Four estimates tested against bounds for a lattice exciton on two triangles that share a side

The bonds ⟨ij⟩ are 1–2, 1–3, 2–3, 2–4, 3–4. An electron hops with amplitude −t and a hole with −t′. They have energy U on the same site and V on bonded sites. On which side of the lowest eigenvalue E₀ do the usual estimates from three moments of a state φ fall?
  (a) t = 1; t′ = 1; U = −6; V = −1; φ is built from a configuration of lowest energy
  (b) t = 3; t′ = 2; U = −4; V = −2; φ is built from a configuration of lowest energy

Bounds are rounded outwards (lower ones down, upper ones up), while estimates and Ritz values are rounded to the nearest. Percentages come from the rounded numbers as printed.

(a) Let ψ depend on the particles' sites, in the order named. No off-diagonal element is positive, so by Perron–Frobenius some ground state is nonnegative and has every symmetry. Up to the site permutations (1 4) and (2 3), the amplitudes (with their weights) are ψ₁ on [1,1] (2), ψ₂ on [1,2] (4), ψ₃ on [1,4] (2), ψ₄ on [2,1] (4), ψ₅ on [2,2] (2), ψ₆ on [2,3] (2). The weight w counts the configurations that share an amplitude. H is symmetric for the squared norm Σ wψ², and ⟨H⟩ = Σ wψ(Hψ)/Σ wψ². On the amplitudes, H acts as
  (Hψ)₁ = −6ψ₁ − 2ψ₂ − 2ψ₄
  (Hψ)₂ = −ψ₁ − 2ψ₂ − ψ₃ − ψ₅ − ψ₆
  (Hψ)₃ = −2ψ₂ − 2ψ₄
  (Hψ)₄ = −ψ₁ − ψ₃ − 2ψ₄ − ψ₅ − ψ₆
  (Hψ)₅ = −2ψ₂ − 2ψ₄ − 6ψ₅ − 2ψ₆
  (Hψ)₆ = −2ψ₂ − 2ψ₄ − 2ψ₅ − ψ₆

φ = (1, 0, 0, 0, 0, 0) has Hφ = (−6, −1, 0, −1, 0, 0) and H²φ = (40, 8, 4, 8, 4, 4). Its means of H, H² and H³ are −12/2, 80/2, −544/2, so its energy is η = −6, with variance σ² = 4 and third central moment κ = 16. In the span of φ and Hφ, the Ritz values are η + y ± √(y² + σ²) with y = κ/(2σ²), here −4 ± √(4 + 4) ≈ −6.828, −1.172, and φ's squared overlap with the lower state is p = [1 + y/√(y² + σ²)]/2 ≈ 0.854.

For any positive ψ, the lowest level is a weighted average of the entry-by-entry ratios Hψ/ψ, as the overlap of ψ with that nonnegative ground state shows. So the least ratio is a lower bound (Barta), while ⟨H⟩ is an upper bound. ψ = (27, 16, 8, 16, 45, 21) gives Hψ = (−226, −133, −64, −133, −376, −175), with ratios of about −8.37, −8.31, −8, −8.31, −8.36, −8.33. The least gives E₀ ≥ −226/27 ≥ −8.3704, and ⟨H⟩ = (−12204 − 8512 − 1024 − 8512 − 33840 − 7350)/(1458 + 1024 + 128 + 1024 + 4050 + 882) ≤ −8.3401.

Hence −8.3704 ≤ E₀ ≤ −8.3401, a gap of 1.3% of the trial energy's depth below the best unsymmetrized configuration (at −6). Numerically (uncertified) E₀ ≈ −8.3405, so the lower bound has 99% of the slack.

Set against that enclosure, the estimates from φ (with the Ritz values and p unrounded) are
  Weinstein, η − σ: −8.000, above E₀
  Temple, η − σ²/(β − η) with the upper Ritz value for β: −6.828, above E₀
  Davidson, which multiplies the lower Ritz value's gain on η by 2 − p: −6.950, above E₀
  connected moments, η − σ⁴/κ: −7.000, above E₀
Temple's formula has returned the lower Ritz value, an upper bound: it needs a β that is at most the second level. Weinstein's interval η ± σ always holds some level, but here not the lowest.

(b) Now
  (Hψ)₁ = −4ψ₁ − 4ψ₂ − 6ψ₄
  (Hψ)₂ = −2ψ₁ − 4ψ₂ − 2ψ₃ − 3ψ₅ − 3ψ₆
  (Hψ)₃ = −4ψ₂ − 6ψ₄
  (Hψ)₄ = −3ψ₁ − 3ψ₃ − 5ψ₄ − 2ψ₅ − 2ψ₆
  (Hψ)₅ = −6ψ₂ − 4ψ₄ − 4ψ₅ − 5ψ₆
  (Hψ)₆ = −6ψ₂ − 4ψ₄ − 5ψ₅ − 2ψ₆

φ = (1, 0, 0, 0, 0, 0) has Hφ = (−4, −2, 0, −3, 0, 0) and H²φ = (42, 16, 26, 27, 24, 24). Its means of H, H² and H³ are −8/2, 84/2, −788/2, so η = −4, with σ² = 26 and κ = −18. The Ritz values are −113/26 ± √(81/676 + 26) ≈ −9.457, 0.765, and p ≈ 0.466.

ψ = (33, 38, 25, 37, 55, 49) gives Hψ = (−506, −580, −374, −567, −841, −749), with ratios of about −15.33, −15.26, −14.96, −15.32, −15.29, −15.29. The least gives E₀ ≥ −46/3 ≥ −15.3334, and ⟨H⟩ = (−33396 − 88160 − 18700 − 83916 − 92510 − 73402)/(2178 + 5776 + 1250 + 5476 + 6050 + 4802) ≤ −15.2782.

Hence −15.3334 ≤ E₀ ≤ −15.2782, a gap of 0.49% of the trial energy's depth below the best unsymmetrized configuration (at −4). Numerically E₀ ≈ −15.2786, so the lower bound has over 99% of the slack.

Set against that enclosure, the estimates from φ (with the Ritz values and p unrounded) are
  Weinstein: −9.099, above E₀
  Temple: −9.457, above E₀
  Davidson: −12.370, above E₀
  connected moments: 33.556, above E₀